Building Bazley's bound for ¹Σg⁺, ³Σu⁺ and ¹Σu⁺ in two electrons on four charges 3/2 (line with spacings R, 2R/3 and R, R = 1.5 bohr)

Two electrons move in the continuum around fixed point charges: X(1), X(2), X(3) and X(4) lie on a line in that order, with spacings R, 2R/3 and R, where R = 1.5. In atomic units Ĥ = h₁ + h₂ + 1/r₁₂, with h = −∇²/2 − (3/2)/r_X(1) − (3/2)/r_X(2) − (3/2)/r_X(3) − (3/2)/r_X(4). Energies omit the Coulomb energy among the centres, (9/4)/1 + 2·(9/4)/1.5 + 2·(9/4)/2.5 + (9/4)/4 = 7.6125. The point group is D∞h, of whose rotations about the z axis only multiples of 45° are used to sort the states. In each of the sectors ¹Σg⁺ (totally symmetric), ³Σu⁺ (transforming like z) and ¹Σu⁺, the levels are E₀ ≤ E₁ ≤ …, with each multiplet counted once. Which configurations carry the lower bound on E₀?

Bounds are rounded outwards (lower ones down, upper ones up). Gaps and percentages come from the printed numbers.

The states of h below −0.93 are counted by the eigenvalues above 1 of its Birman–Schwinger kernel. Expanding that in 1540 Sturmians, with a bound on the rest, shows that eigenvalue number 26 is at most 0.979, so there are only 25: 5×σg + 4×σu + 3×πu + 2×πg + δg + δu + φu. Gaussian orbitals |i⟩ approximate those, and δg + 2×σg + 2×πu + 2×σu + πg more, marked °, allow for correlation. Bounds on their residuals prove h ≥ Σ eᵢ|i⟩⟨i| − 0.93(1 − P), where P projects on all 37. These are the main ones used below, with their radius about the centre of charge, their mean inverse distance from each kind of centre (which shows where they sit) and their e:

orbital | √⟨r²⟩ | ⟨1/r_X(1)⟩ | ⟨1/r_X(2)⟩ | e
1σg | 0.955 | 0.54 | 1.47 | −4.378
1σu | 1.68 | 0.80 | 0.88 | −3.381
2σg | 2.08 | 0.96 | 0.64 | −2.864
1πu | 1.73 | 0.45 | 0.71 | −2.310
2σu | 2.1 | 0.76 | 0.90 | −2.173
3σg | 2.3 | 0.41 | 0.56 | −1.830
1πg | 2.4 | 0.47 | 0.50 | −1.736
3σu | 3.2 | 0.45 | 0.37 | −1.383
4σg | 3.7 | 0.40 | 0.39 | −1.330
4σu | 4.1 | 0.34 | 0.39 | −1.080
5σg | 4.3 | 0.27 | 0.33 | −1.044
6σg° | 2.2 | 0.82 | 0.83 | −0.745
7σg° | 2.7 | 0.42 | 1.09 | −0.385
6σu° | 2.4 | 0.52 | 1.39 | −0.283

Without repulsion a configuration has its bare energy, the sum of its e. A state with an electron outside P is only known to lie above −4.378 − 0.93 = −5.308, a ceiling on every bound from these orbitals. Bazley's projection restores part of the repulsion: by Cauchy–Schwarz, 1/r₁₂ is at least the operator that is (Q r₁₂ Q)⁻¹ on a set Q of configurations and 0 elsewhere, so that replacement lowers every level. A bound is set either by an eigenvalue of the matrix inside Q or by something left outside. Q starts from the lowest configuration. Each later step adds the lowest one outside if that holds the bound down, and otherwise the one that gains most at that step. The first few give a certificate: with their bare energies D on a diagonal and a rounded matrix M ≥ Q r₁₂ Q, completing squares in D + M⁻¹ − x leaves as many negative ones as there are eigenvalues below x. That is done with the exact M⁻¹ and shown rounded, without terms under 0.0005, and rounding M and x can leave it a little below the table's row for the same configurations. The conclusions use each table's last row, and not these short certificates.

¹Σg⁺ has 7·8/2 (σg⊗σg) + 6·7/2 (σu⊗σu) + 5·6/2 (πu⊗πu) + 3·4/2 (πg⊗πg) + 2·3/2 (δg⊗δg) + 1·2/2 (δu⊗δu) + 1·2/2 (φu⊗φu) = 75 configurations. From above, 256 correlated Gaussians give −7.7748, which leaves 0.9812 to recover from bare (1σg)².

added to Q | its bare energy | bound set by | E₀ ≥ | recovered
(1σg)² | −4.378 − 4.378 = −8.756 | Q's matrix | −7.935 | 83.7%
1σg 2σg | −4.378 − 2.864 = −7.242 | Q's matrix | −7.911 | 86.1%
(1σu)² | −3.381 − 3.381 = −6.762 | Q's matrix | −7.901 | 87.1%
1σg 3σg | −4.378 − 1.830 = −6.208 | Q's matrix | −7.890 | 88.3%
1σu 2σu | −3.381 − 2.173 = −5.554 | Q's matrix | −7.880 | 89.3%
1σg 7σg° | −4.378 − 0.385 = −4.763 | Q's matrix | −7.875 | 89.8%
1σg 5σg | −4.378 − 1.044 = −5.422 | Q's matrix | −7.870 | 90.3%
all 75 |  | Q's matrix | −7.820 | 95.4%

For the first three, with x = −7.902:

rows of M | rows of M⁻¹, to four decimals | diagonal of D + M⁻¹ − x
1.218  −0.350  0.258 | 0.8731  0.1267  −0.0739 | 0.0191
−0.350  2.087  −0.556 | 0.1267  0.5340  0.1262 | 1.1940
0.258  −0.556  2.094 | −0.0739  0.1262  0.5202 | 1.6602

The quadratic form is about 1.660(v₃ − 0.045v₁ + 0.076v₂)² + 1.184(v₂ + 0.112v₁)² + 0.0010v₁². Outside Q nothing is below 1σg 3σg at −6.208, so E₀ ≥ −7.902, against the table's −7.901.

³Σu⁺ has 7·6 (σg⊗σu) + 5·3 (πu⊗πg) + 2·1 (δg⊗δu) = 59 configurations. From above, 256 correlated Gaussians give −7.2104, which leaves 0.5486 to recover from bare 1σg 1σu.

added to Q | its bare energy | bound set by | E₀ ≥ | recovered
1σg 1σu | −4.378 − 3.381 = −7.759 | Q's matrix | −7.266 | 89.9%
1σu 2σg | −3.381 − 2.864 = −6.245 | Q's matrix | −7.248 | 93.1%
1σg 2σu | −4.378 − 2.173 = −6.551 | Q's matrix | −7.238 | 95.0%
2σg 2σu | −2.864 − 2.173 = −5.037 | Q's matrix | −7.232 | 96.1%
1πu 1πg | −2.310 − 1.736 = −4.046 | Q's matrix | −7.231 | 96.2%
2σu 6σg° | −2.173 − 0.745 = −2.918 | Q's matrix | −7.230 | 96.4%
2σu 4σg | −2.173 − 1.330 = −3.503 | Q's matrix | −7.229 | 96.6%
all 59 |  | Q's matrix | −7.219 | 98.4%

For the first three, with x = −7.24:

rows of M | rows of M⁻¹, to four decimals | diagonal of D + M⁻¹ − x
2.03  −0.54  −0.39 | 0.5320  0.0854  0.0866 | 0.0130
−0.54  3.06  0.30 | 0.0854  0.3451  −0.0334 | 1.3401
−0.39  0.30  2.10 | 0.0866  −0.0334  0.4971 | 1.1861

The quadratic form is about 1.340(v₂ + 0.064v₁ − 0.025v₃)² + 1.185(v₃ + 0.075v₁)² + 0.0009v₁². Outside Q nothing is below 1σg 3σu at −5.761, so E₀ ≥ −7.24, against the table's −7.238.

¹Σu⁺ has 7·6 (σg⊗σu) + 5·3 (πu⊗πg) + 2·1 (δg⊗δu) = 59 configurations. From above, 256 correlated Gaussians give −6.9893, which leaves 0.7697 to recover from bare 1σg 1σu.

added to Q | its bare energy | bound set by | E₀ ≥ | recovered
1σg 1σu | −4.378 − 3.381 = −7.759 | Q's matrix | −7.096 | 86.1%
1σg 2σu | −4.378 − 2.173 = −6.551 | Q's matrix | −7.058 | 91.1%
1σu 2σg | −3.381 − 2.864 = −6.245 | Q's matrix | −7.053 | 91.7%
1πu 1πg | −2.310 − 1.736 = −4.046 | Q's matrix | −7.048 | 92.4%
1σu 3σg | −3.381 − 1.830 = −5.211 | Q's matrix | −7.045 | 92.8%
1σg 6σu° | −4.378 − 0.283 = −4.661 | Q's matrix | −7.042 | 93.2%
1σg 4σu | −4.378 − 1.080 = −5.458 | Q's matrix | −7.038 | 93.7%
all 59 |  | Q's matrix | −7.016 | 96.5%

For the first three, with x = −7.054:

rows of M | rows of M⁻¹, to four decimals | diagonal of D + M⁻¹ − x
1.510  −0.571  0.247 | 0.7478  0.2011  −0.0580 | 0.0428
−0.571  1.996  −0.440 | 0.2011  0.5862  0.1254 | 1.0892
0.247  −0.440  1.660 | −0.0580  0.1254  0.6443 | 1.4533

The quadratic form is about 1.453(v₃ − 0.040v₁ + 0.086v₂)² + 1.078(v₂ + 0.191v₁)² + 0.0011v₁². Outside Q nothing is below 1σg 3σu at −5.761, so E₀ ≥ −7.054, against the table's −7.053.

Taking out of the full Q every configuration with an orbital of one symmetry lowers the bounds by:

orbitals | ¹Σg⁺ | ³Σu⁺ | ¹Σu⁺
σg | 0.936 (to bare (1σg)²) | 0.540 (to bare 1σg 1σu) | 0.743 (to bare 1σg 1σu)
σu | 0.036 | 0.540 (to bare 1σg 1σu) | 0.743 (to bare 1σg 1σu)
πu | 0.022 | 0.004 | 0.012
πg | 0.002 | 0.004 | 0.012
δg | 0.001 | under 0.001 | under 0.001
δu | under 0.001 | under 0.001 | under 0.001
φu | under 0.001 | unused | unused

The full bounds took 16 s. In the vector that attains each (uncertified), the slack comes from the projected repulsion and from replacing h by e. Those two parts reach from the unrounded bound up to that vector's own true energy, and so need not add up to the gap to the Gaussians' upper bound. That gap is also given relative to the ionization energy (the ion's ground energy, from a separate trial function, less this level's upper bound: −4.377 + 7.774 = 3.397 for ¹Σg⁺, −4.377 + 7.210 = 2.833 for ³Σu⁺, −4.377 + 6.989 = 2.612 for ¹Σu⁺).

sector | leading weights | true − projected repulsion | ⟨h₁ + h₂⟩ − bare | gap
¹Σg⁺ | (1σg)² 0.961, 1σg 2σg 0.024, (1σu)² 0.0070 | 0.9115 − 0.8609 = 0.0506 | 0.0039 | 0.0452 (1.3%)
³Σu⁺ | 1σg 1σu 0.983, 1σg 2σu 0.0079, 1σu 2σg 0.0072 | 0.5228 − 0.5164 = 0.0064 | 0.0023 | 0.0086 (0.30%)
¹Σu⁺ | 1σg 1σu 0.939, 1σg 2σu 0.052, 1σu 2σg 0.0048 | 0.6923 − 0.6626 = 0.0297 | 0.0030 | 0.0267 (1.0%)